Enclosing the natural occupation numbers of FOO

FOO lies in the yz plane, with z pointing from O to O′ and F on the +y side. It has F–O = 1.61 Å, O–O′ = 1.19 Å and ∠FOO′ = 111°. Ĥ is the Coulomb Hamiltonian of 15 electrons (10 more are frozen) in 10 orbitals: 6a′² 7a′² 8a′² 1a″² 9a′² 2a″² 10a′² 3a″¹ of Hartree–Fock (ROHF) in cc-pVDZ, and the 2 virtual combinations closest to the STO-3G space. Its rounded integrals define a finite-basis problem, not the continuum one. Energies are in mEh, with totals counted from E(ROHF) = −248.897 Eh. The spin-averaged Fock levels are 6a′ −1152 (48% on O), 7a′ −806 (51% on O′), 8a′ −791 (47% on O′), 1a″ −788 (75% on O), 9a′ −635 (95% on F), 2a″ −632 (92% on F), 10a′ −521 (46% on F), 3a″ −260 (79% on O′), 11a′ 85 (51% on O) and 12a′ 575 (52% on O′). Percentages are uncertified weights of orbitals on atoms and, below, of vectors in excitations i → a of the ROHF determinant (only the largest are listed).

ψ is the lowest of 1634 ²A″ states (in Cs), and n₁ ≥ … ≥ n₁₀ are the eigenvalues of its spin-summed one-electron density matrix. Given sharp floors L under its energy and β under the next level, bound them from the energies E and occupations of trial states φ: Ritz vectors in the Hartree–Fock determinant's Krylov spaces. Bounds are rounded outwards. Widths are taken from the printed bounds; other table entries, intermediate steps and diagnostics use unrounded values.

As an exception, sums of occupations come from their rounded bounds. The margin (±) from Weyl's inequality is rounded up.

The second ²A″ level (72% 10a′ → 11a′), rounded down, is β = −13. A verified Cholesky factorization of Ĥ − β plus a rank-one term proves that only ψ lies below it (this step needs the whole matrix, and is not timed below). A converged Temple bound gives L ≈ −149.342. By Eckart, the angle between φ and ψ has sin²θ ≤ (E − L)/(β − L). Half of any orbital's occupation is a probability, sin²α, and no measurement separates two states by more than their angle, so α moves by at most θ. By min–max this holds for each n_k.

Krylov 6 lies 4.4279 above L, so θ ≤ arcsin √(4.4279/136.342) ≈ 0.1813. Its n₉ = 0.2263 has α = 0.3431, so ψ's lies between 2 sin²(0.3431 − θ) and 2 sin²(0.3431 + θ), in [0.051, 0.502]. Its n₇ = 1.8083 has α = 1.2561, so ψ's lies between 2 sin²(1.2561 − θ) and 2 sin²(1.2561 + θ), in [1.547, 1.965]. Weyl's inequality with the trace distance gives only n₉ = 0.2263 ± 0.361, which does not even prove it positive. The last column divides by the uncertified true n₉ = 0.226.
φ | dimension | ms to find φ | E − L | θ ≤ | true θ (uncertified) | n₇ of φ | of ψ | n₉ of φ | of ψ | width/n₉
ROHF | 1 | <0.1 | 149 | no bound | – | – | – | – | – | –
Krylov 2 | 2 | 3 | 48.2 | 0.637 | 0.34 | 1.9608 | [1.017, 2] | 0.0566 | [0, 1.041] | 4.6
Krylov 4 | 4 | 5 | 13.6 | 0.322 | 0.22 | 1.8579 | [1.378, 2] | 0.1763 | [0, 0.681] | 3.0
Krylov 6 | 6 | 8 | 4.43 | 0.182 | 0.13 | 1.8083 | [1.547, 1.965] | 0.2263 | [0.051, 0.502] | 2.0
Krylov 8 | 8 | 10 | 1.74 | 0.114 | 0.082 | 1.8055 | [1.651, 1.918] | 0.2327 | [0.108, 0.397] | 1.3
Krylov 12 | 12 | 14 | 0.198 | 0.0382 | 0.029 | 1.8162 | [1.769, 1.858] | 0.2265 | [0.180, 0.278] | 0.43
Krylov 16 | 16 | 19 | 0.0257 | 0.0138 | 0.0094 | 1.8184 | [1.802, 1.834] | 0.2244 | [0.207, 0.243] | 0.16
Krylov 24 | 24 | 27 | 3.49×10⁻⁵ | 0.000507 | 0.00029 | 1.8170 | [1.8164, 1.8177] | 0.2258 | [0.2251, 0.2265] | 0.0062

With Krylov 24's θ ≤ 0.000507:
occupation | φ's natural orbital | in φ | α | in ψ
n₁ | 88% 9a′ | 1.99933 | 1.55255 | [1.999296, 1.999371]
n₂ | 96% 6a′ | 1.99595 | 1.52580 | [1.99586, 1.99605]
n₃ | 79% 2a″ | 1.99309 | 1.51196 | [1.99296, 1.99321]
n₄ | 94% 7a′ | 1.96977 | 1.44753 | [1.96951, 1.97002]
n₅ | 76% 1a″ | 1.96276 | 1.43392 | [1.96248, 1.96304]
n₆ | 89% 8a′ | 1.95875 | 1.42668 | [1.95846, 1.95904]
n₇ | 96% 10a′ | 1.81703 | 1.26352 | [1.8164, 1.8177]
n₈ | 95% 3a″ | 1.04285 | 0.80683 | [1.0418, 1.0439]
n₉ | 98% 11a′ | 0.22580 | 0.34268 | [0.2251, 0.2265]
n₁₀ | 100% 12a′ | 0.03466 | 0.13203 | [0.03439, 0.03493]

The weak occupations, from n₉ on, add up to [0.2594, 0.2615], while 15 less the others gives [0.2576, 0.2633]. Between 0.02 and 1.98, a common rule for choosing active orbitals, lie n₄ to n₁₀, and provably no others. Lowering L by 0.1 would widen n₉ to [0.192, 0.262], by 1 to [0.129, 0.345] and by 10 to [0.012, 0.652].

Varying ∠FOO′, with new orbitals, Krylov 24 gives:
∠FOO′ | E − L | β − L | θ ≤ | n₇ of φ | of ψ | n₉ of φ | of ψ
90° | 9.13×10⁻⁵ | 115 | 0.000890 | 1.8138 (10a′) | [1.8127, 1.8149] | 0.2318 (11a′) | [0.2306, 0.2330]
111° | 3.49×10⁻⁵ | 136 | 0.000507 | 1.8170 (10a′) | [1.8164, 1.8177] | 0.2258 (11a′) | [0.2251, 0.2265]
120° | 5.80×10⁻⁵ | 132 | 0.000664 | 1.8081 (10a′) | [1.8072, 1.8089] | 0.2349 (11a′) | [0.2340, 0.2358]
140° | 0.000937 | 102 | 0.00303 | 1.7612 (10a′) | [1.7572, 1.7652] | 0.2834 (11a′) | [0.2791, 0.2877]
160° | 0.0160 | 60 | 0.0164 | 1.6552 (10a′) | [1.630, 1.680] | 0.3914 (11a′) | [0.365, 0.418]

So n₉ is lower at 111° than at any other value shown.